8 repelling beads joined by 9 springs

Classical beads a to h move in a plane. Each of the springs ab, bc, bg, cd, cf, de, ef, eh, fg has the energy r²/2, and each of the 28 pairs of beads adds 1/r², r being their distance. Springs can cross. Enclose the lowest energy E₀.

Bounds are rounded outwards (lower ones down, upper ones up), the best c down, and energies in other dimensions up. Gaps come from the printed bounds.

For any w > 0, 1/r² ≥ m(w) − wr²/2 with m = √(2w), and equality at w = 2/r⁴. Giving each pair a weight w leaves Σ m(w) plus a quadratic form in the positions, with the matrix Ω = L − L(w), where L is the springs' graph Laplacian and L(w) that of the weights. So Ω ⪰ 0 proves E₀ ≥ Σ m(w).

Equal weights. The degrees are 1, 3, 3, 2, 3, 3, 2, 1, and det(λ − L) = λ(λ − 1)(λ − 3)(λ − 4)(λ⁴ − 10λ³ + 31λ² − 34λ + 10). Its lowest nonzero root, 0.4592, must cover the eigenvalue 8w of L(w), so w = 0.0574 and E₀ ≥ 9.48.

Paths. There are 9, 10, 6, 2, 1 pairs at graph distances D = 1, 2, 3, 4, 5. Try w = c/D⁴. By Cauchy–Schwarz a pair's r² is at most D times the sum of r² along a shortest path, so it loads each spring there by c/D³, shared equally among such paths. The loads, divided by c, are
bc ef: 1 + 3/8 + (5/2)/27 + (4/3)/64 + (2/3)/125 = 1.4938
cd fg: 1 + 2/8 + (5/2)/27 + (2/3)/64 + (1/3)/125 = 1.3557
ab eh: 1 + 2/8 + 2/27 + 1/64 + 1/125 = 1.3477
cf: 1 + 2/8 + (5/3)/27 + (2/3)/64 + (1/3)/125 = 1.3248
bg de: 1 + 2/8 + (7/6)/27 + (2/3)/64 + (1/3)/125 = 1.3063
Loads up to 1 keep Ω ⪰ 0, so c ≈ 0.669. The unrounded c gives m ≈ 1.1571, 0.2893, 0.1286, 0.0723, 0.0463 and E₀ ≥ 14.26. Testing Ω directly allows c = 0.7473, for 15.07.

Free weights. E is convex in the Gram matrix of the beads, so its minimum in 7 dimensions is easy to find, and its unrounded distances give the best w, here rounded down.
pairs | D | r | w | m
ab eh | 1 | 1.294 | 0.713 | 1.19415
bc ef | 1 | 1.377 | 0.555 | 1.05357
bg de | 1 | 1.313 | 0.672 | 1.15931
cd fg | 1 | 1.319 | 0.661 | 1.14978
cf | 1 | 1.314 | 0.671 | 1.15845
ac fh | 2 | 2.537 | 0.0482 | 0.31048
ag dh | 2 | 2.403 | 0.06 | 0.34641
bd eg | 2 | 2.696 | 0.0378 | 0.27495
bf ce | 2 | 1.988 | 0.127 | 0.50398
cg df | 2 | 1.769 | 0.204 | 0.63875
ad gh | 3 | 3.816 | 0.00942 | 0.13726
af ch | 3 | 3.280 | 0.0172 | 0.18547
be | 3 | 3.158 | 0.02 | 0.20000
dg | 3 | 2.830 | 0.0311 | 0.24940
ae bh | 4 | 4.432 | 0.00518 | 0.10178
ah | 5 | 5.715 | 0.00187 | 0.06116
Ω has the diagonal 0.145, 0.87, 0.717, 0.325, 0.87, 0.717, 0.325, 0.145, and exact elimination finds only the positive pivots 0.145, 0.302, 0.296, 0.05, 0.161, 0.09, 0.001. So E₀ ≥ 15.780. Weights of 14 digits (<0.01 s) give 15.793910, and with the best of 150 descents in 2D,
15.793910 ≤ E₀ ≤ 15.793911.

Relative to the upper bound, the gap is 40% with equal weights, 9.7% with paths, 4.6% with the best c and under 0.0001% with free weights. The relaxed optimum spans 2 dimensions (numerically), with Σx² = 22.9, 3.26 along its principal axes. In 1D the best found is 21.206.